Casimir inequalities for the spin-(½, 5/2) Heisenberg ladder with unequal diagonals

Each cell n ∈ ℤ has spins aₙ and bₙ of lengths ½ and 5/2 (ħ = 1), and

H = Σₙ [2 (aₙ·aₙ₊₁ + bₙ·bₙ₊₁) + 4 aₙ·bₙ + aₙ·bₙ₊₁ + 3 bₙ·aₙ₊₁].

Bound the ground-state energy per cell, e, in exact rationals by adding angular momenta.

Bounds and percentage ranges are rounded outwards (lower ends down, upper ends up), but a fraction's decimal after ≈ is rounded to the nearest. The gap and percentages come from the printed bounds.

Averaged over n, let x = ⟨aₙ·aₙ₊₁⟩, y = ⟨bₙ·bₙ₊₁⟩, z = ⟨aₙ·bₙ⟩, u = ⟨aₙ·bₙ₊₁⟩ and v = ⟨bₙ·aₙ₊₁⟩, so that e = 2x + 2y + 4z + u + 3v. A block here is two groups of spins, with one coupling inside each and one between them. The pairs in a group of total length A add up to [A(A + 1) − Σs(s + 1)]/2, and groups of lengths A ≥ B have a scalar product in [−B(A + 1), AB]. A block's lowest level is a linear inequality on the means, and a linear program combines these.

Single bonds give x ≥ −3/4, y ≥ −35/4, z ≥ −7/4, u ≥ −7/4 and v ≥ −7/4, so e ≥ −3/2 − 35/2 − 7 − 7/4 − 21/4 = −33.

Blocks of three spins:
- With a₁ + a₂ of length 0 or 1, 2 b₂·(a₁ + a₂) + 7 a₁·a₂ is at least 0 − 21/4 = −21/4 or −7 + 7/4 = −21/4, so 7x + 2z + 2u ≥ −21/4 (the last optimum had −49/4).
- b₂·(b₁ + b₃) ≥ −5/2×(5 + 1), so y ≥ −15/2 (was −35/4).
- With b₁ + b₂ of length 0, 1, 2, 3, 4 or 5, 4 a₁·(b₁ + b₂) + b₁·b₂ is at least −35/4, −47/4, −47/4, −43/4, −35/4 or −23/4, so y + 4z + 4u ≥ −47/4 (was −91/4).
- With b₁ + b₂ of length 0, 1, 2, 3, 4 or 5, 4 a₂·(b₁ + b₂) + b₁·b₂ is at least −35/4, −47/4, −47/4, −43/4, −35/4 or −23/4, so y + 4z + 4v ≥ −47/4 (was −91/4).
Then e = (2/7)(7x + 2z + 2u) + (8/7)y + (3/28)(y + 4z + 4u) + (3/4)(y + 4z + 4v) ≥ −3/2 − 60/7 − 141/112 − 141/16 = −141/7 ≈ −20.1429. An optimal point is x = −25/56, y = −15/2, z = 19/56, u = −157/112, v = −157/112.

Blocks of four spins:
- With a₁ + b₁ + b₂ of length ½, 3/2, 5/2, 7/2, 9/2 or 11/2, 5 a₂·(a₁ + b₁ + b₂) + a₁·b₁ + a₁·b₂ + b₁·b₂ is at least −25/2, −27/2, −27/2, −25/2, −21/2 or −15/2, so 5x + y + 6z + u + 5v ≥ −27/2 (was −451/28).
- With a₂ + b₂ of length 2 or 3, (b₁ + b₃)·(a₂ + b₂) + 2 a₂·b₂ is at least −12 − 7/2 = −31/2 or −18 + 5/2 = −31/2, so 2y + 2z + u + v ≥ −31/2 (was −137/8).
Then e = (2/5)(5x + y + 6z + u + 5v) + (3/10)y + (3/5)(2y + 2z + u + v) + (1/10)(y + 4z + 4v) ≥ −27/5 − 9/4 − 93/10 − 47/40 = −145/8 = −18.125. An optimal point is x = −1/4, y = −15/2, z = 3/16, u = 3/8, v = −5/4. Such blocks of five or six gain nothing in x, y, z, u and v alone.

Bring in the uncoupled p = ⟨bₙ·aₙ₊₂⟩ and q = ⟨bₙ·bₙ₊₂⟩, which must cancel in the end:
- With a₁ + b₁ + b₂ of length ½, 3/2, 5/2, 7/2, 9/2 or 11/2, 3 a₂·(a₁ + b₁ + b₂) + a₁·b₁ + a₁·b₂ + b₁·b₂ is at least −11, −11, −10, −8, −5 or −1, so 3x + y + 4z + u + 3v ≥ −11.
- Of the 12 choices of length for b₁ + a₃ + b₃ and a₂ + b₂, 54 (a₂ + b₂)·(b₁ + a₃ + b₃) + 24 (b₁·a₃ + b₁·b₃ + a₃·b₃) + 109 a₂·b₂ is least at (7/2, 2), (9/2, 2) and (11/2, 3), the first giving −486 − 30 − 763/4 = −2827/4, so 54x + 108y + 133z + 54u + 108v + 24p + 24q ≥ −2827/4.
- a₂·(a₁ + b₂ + a₃) ≥ −½×(7/2 + 1), so 2x + z ≥ −9/4.
- With b₁ + a₂ and a₃ + b₃ of lengths (2, 2), (2, 3), (3, 2) or (3, 3), −3 (b₁ + a₂)·(a₃ + b₃) + 2 b₁·a₂ + 3 a₃·b₃ is at least −12 − 7/2 − 21/4 = −83/4, −18 − 7/2 + 15/4 = −71/4, −18 + 5/2 − 21/4 = −83/4 or −27 + 5/2 + 15/4 = −83/4, so −3x + 3z − 3u + 2v − 3p − 3q ≥ −83/4.
- With a₃ + b₃ of length 2 or 3, −6 b₁·(a₃ + b₃) + 5 a₃·b₃ is at least −30 − 35/4 = −155/4 or −45 + 25/4 = −155/4, so 5z − 6p − 6q ≥ −155/4.
Then e = (2/9)(3x + y + 4z + u + 3v) + (1/9)(5x + y + 6z + u + 5v) + (5/324)(54x + 108y + 133z + 54u + 108v + 24p + 24q) + (1/18)(2x + z) + (1/18)(−3x + 3z − 3u + 2v − 3p − 3q) + (11/324)(5z − 6p − 6q) ≥ −22/9 − 3/2 − 14135/1296 − 1/8 − 83/72 − 1705/1296 = −157/9 ≈ −17.4444. An optimal point is x = −5/12, y = −247/36, z = −17/12, u = 37/36, v = 7/12, p = 5/36, q = 185/36.

Bring in the uncoupled r = ⟨aₙ·aₙ₊₂⟩ and t = ⟨aₙ·bₙ₊₂⟩, which must cancel in the end:
- Of the 14 choices of length for a₁ + b₁ + a₃ + b₃ and a₂ + b₂, 6 (a₂ + b₂)·(a₁ + b₁ + a₃ + b₃) + 3 (a₁·b₁ + a₁·a₃ + a₁·b₃ + b₁·a₃ + b₁·b₃ + a₃·b₃) + 11 a₂·b₂ is least at (3, 2), (4, 2), (5, 3) and (6, 3), the first giving −48 − 21/2 − 77/4 = −311/4, so 12x + 12y + 17z + 12u + 12v + 3p + 3q + 3r + 3t ≥ −311/4.
- With a₁ + b₁ + b₂ + a₃ of length 0, 1, 2, 3, 4, 5 or 6, 6 a₂·(a₁ + b₁ + b₂ + a₃) + a₁·b₁ + a₁·b₂ + a₁·a₃ + b₁·b₂ + b₁·a₃ + b₂·a₃ is at least −19/2, −29/2, −31/2, −31/2, −29/2, −25/2 or −19/2, so 12x + y + 7z + u + 7v + p + r ≥ −31/2.
- With a₁ + b₁ + a₂ and a₃ + b₃ of lengths (3/2, 2), (3/2, 3), (5/2, 2), (5/2, 3), (7/2, 2) or (7/2, 3), −10 (a₃ + b₃)·(a₁ + b₁ + a₂) + 8 (a₁·b₁ + a₁·a₂ + b₁·a₂) + 9 a₃·b₃ is at least −287/4, −239/4, −287/4, −279/4, −255/4 or −287/4, so −2x + 17z − 10u + 8v − 10p − 10q − 10r − 10t ≥ −287/4.
- With b₁ + a₂ + b₃ of length ½, 3/2, 5/2, 7/2, 9/2 or 11/2, 11 a₁·(b₁ + a₂ + b₃) + b₁·a₂ + b₁·b₃ + a₂·b₃ is at least −17, −21, −24, −26, −27 or −27, so 11x + 11z + u + v + q + 11t ≥ −27.
- With a₁ + b₂ + a₃ of length 3/2, 5/2 or 7/2, 7 a₂·(a₁ + b₂ + a₃) + a₁·b₂ + a₁·a₃ + b₂·a₃ is at least −35/4 − 13/4 = −12, −49/4 − 3/4 = −13 or −63/4 + 11/4 = −13, so 14x + 7z + u + v + r ≥ −13.
- With a₁ + b₁ + b₂ of length ½, 3/2, 5/2, 7/2, 9/2 or 11/2, −5 a₃·(a₁ + b₁ + b₂) + a₁·b₁ + a₁·b₂ + b₁·b₂ is at least −10, −11, −11, −10, −8 or −5, so y + z + u − 5v − 5p − 5r ≥ −11.
Then e = (150029/978035)(5x + y + 6z + u + 5v) + (6316/586821)(54x + 108y + 133z + 54u + 108v + 24p + 24q) + (32581/586821)(12x + 12y + 17z + 12u + 12v + 3p + 3q + 3r + 3t) + (8830/586821)(12x + y + 7z + u + 7v + p + r) + (16446/195607)(−3x + 3z − 3u + 2v − 3p − 3q) + (3389/195607)(−2x + 17z − 10u + 8v − 10p − 10q − 10r − 10t) + (119/195607)(11x + 11z + u + v + q + 11t) + (1190/195607)(14x + 7z + u + v + r) + (8473/2934105)(y + z + u − 5v − 5p − 5r) ≥ −4050783/1956070 − 4463833/586821 − 10132691/2347284 − 136865/586821 − 682509/391214 − 972643/782428 − 3213/195607 − 15470/195607 − 93203/2934105 = −3392347/195607 ≈ −17.3427.

All two-group blocks of up to six among seven consecutive spins (ordered a₁, b₁, a₂, …), with 12 unknowns, give e ≥ −17.3425 from 11 inequalities, a separate certificate that is not printed. The uncoupled p, q, r and t were picked with hindsight, by trying subsets of the means in this program's certificate.

From above, take products of blocks in which two groups at full length are coupled to their least total spin. The projection theorem gives the moments, and a bond between blocks has their product. Periods of 1, 2, 3 and 4 cells were searched.
- Single spins, repeated every two cells: point a₁, b₂ up and b₁, a₂ down. Then x = −1/4, y = −25/4, z = −5/4, u = 5/4 and v = 5/4, so e ≤ −13.
- Pairs, repeated every two cells: couple b₁ with a₁ to total spin 2, pointing up, so that ⟨a₁·b₁⟩ = −7/4, ⟨bᶻ₁⟩ = 7/3 and ⟨aᶻ₁⟩ = −1/3; likewise b₂ with a₂, pointing down. Then x = −1/9, y = −49/9, z = −7/4, u = 7/9 and v = 7/9, so e ≤ −15.
- Up to four spins: nothing lower was found.

Numerically, locally translation-invariant density matrices on 7 spins certify e ≥ −17.001 (1 s for the best cluster tried), and a matrix-product state of bond dimension 32 certifies e ≤ −16.562 (2 s). The gap between the rational bounds −17.3425 (from all two-group blocks) and −15 is 2.34, about 14% of |e| ≈ 16.562. By the numerical bounds, the rational lower bound's own error is 14 to 34% of that gap.

The matrix-product state has x = −0.154, y = −6.489, z = −1.723, u = 0.982, v = 0.878, p = −0.538, q = 4.615, r = 0.093 and t = −0.764 (uncertified). Its excess over −3392347/195607, which includes its own error, is the sum of each inequality's slack times its multiplier:

inequality | slack | multiplier | product
5x + y + 6z + u + 5v ≥ −27/2 | 1.275 | 150029/978035 | 0.196
54x + 108y + 133z + 54u + 108v + 24p + 24q ≥ −2827/4 | 14.163 | 6316/586821 | 0.152
12x + 12y + 17z + 12u + 12v + 3p + 3q + 3r + 3t ≥ −311/4 | 1.281 | 32581/586821 | 0.071
12x + y + 7z + u + 7v + p + r ≥ −31/2 | 1.785 | 8830/586821 | 0.027
−3x + 3z − 3u + 2v − 3p − 3q ≥ −83/4 | 2.622 | 16446/195607 | 0.220
−2x + 17z − 10u + 8v − 10p − 10q − 10r − 10t ≥ −287/4 | 5.911 | 3389/195607 | 0.102
11x + 11z + u + v + q + 11t ≥ −27 | 4.424 | 119/195607 | 0.003
14x + 7z + u + v + r ≥ −13 | 0.736 | 1190/195607 | 0.004
y + z + u − 5v − 5p − 5r ≥ −11 | 1.605 | 8473/2934105 | 0.005

These products, from the rounded means, add up to 0.780.

With coupling J on the v bonds, e = 2x + 2y + 4z + u + Jv. Keep to coupled pairs. Other blocks then matter too, and give v ≤ 5/4, 6x + 6z + v ≥ −43/4, u ≤ 5/4, 6x + 12y + 13z + 6u + 12v ≥ −403/4, y − 4z − 4u ≥ −39/4 and 6x + z + 6v ≥ −43/4.

J | optimal x, y, z, u, v | e ≥
0 to 4/3 | −1/4, −29/4, −7/4, 5/4, 5/4 | −83/4 + (5/4)J
4/3 to 8/3 | −1/3, −43/6, −19/12, 5/4, 3/4 | −241/12 + (3/4)J
8/3 to 14/5 | −1/2, −15/2, −1, 5/4, 1/4 | −75/4 + (1/4)J
14/5 to 3 | −1/4, −15/2, −11/16, 5/4, −3/8 | −17 − (3/8)J
3 to 171/47 | −1/4, −15/2, −1/40, 47/80, −83/80 | −1201/80 − (83/80)J
171/47 to 159/43 | −1/4, −29/4, 1/2, 1/8, −13/8 | −103/8 − (13/8)J
159/43 to 16 | −23/172, −1197/172, 95/172, −75/172, −7/4 | −2135/172 − (7/4)J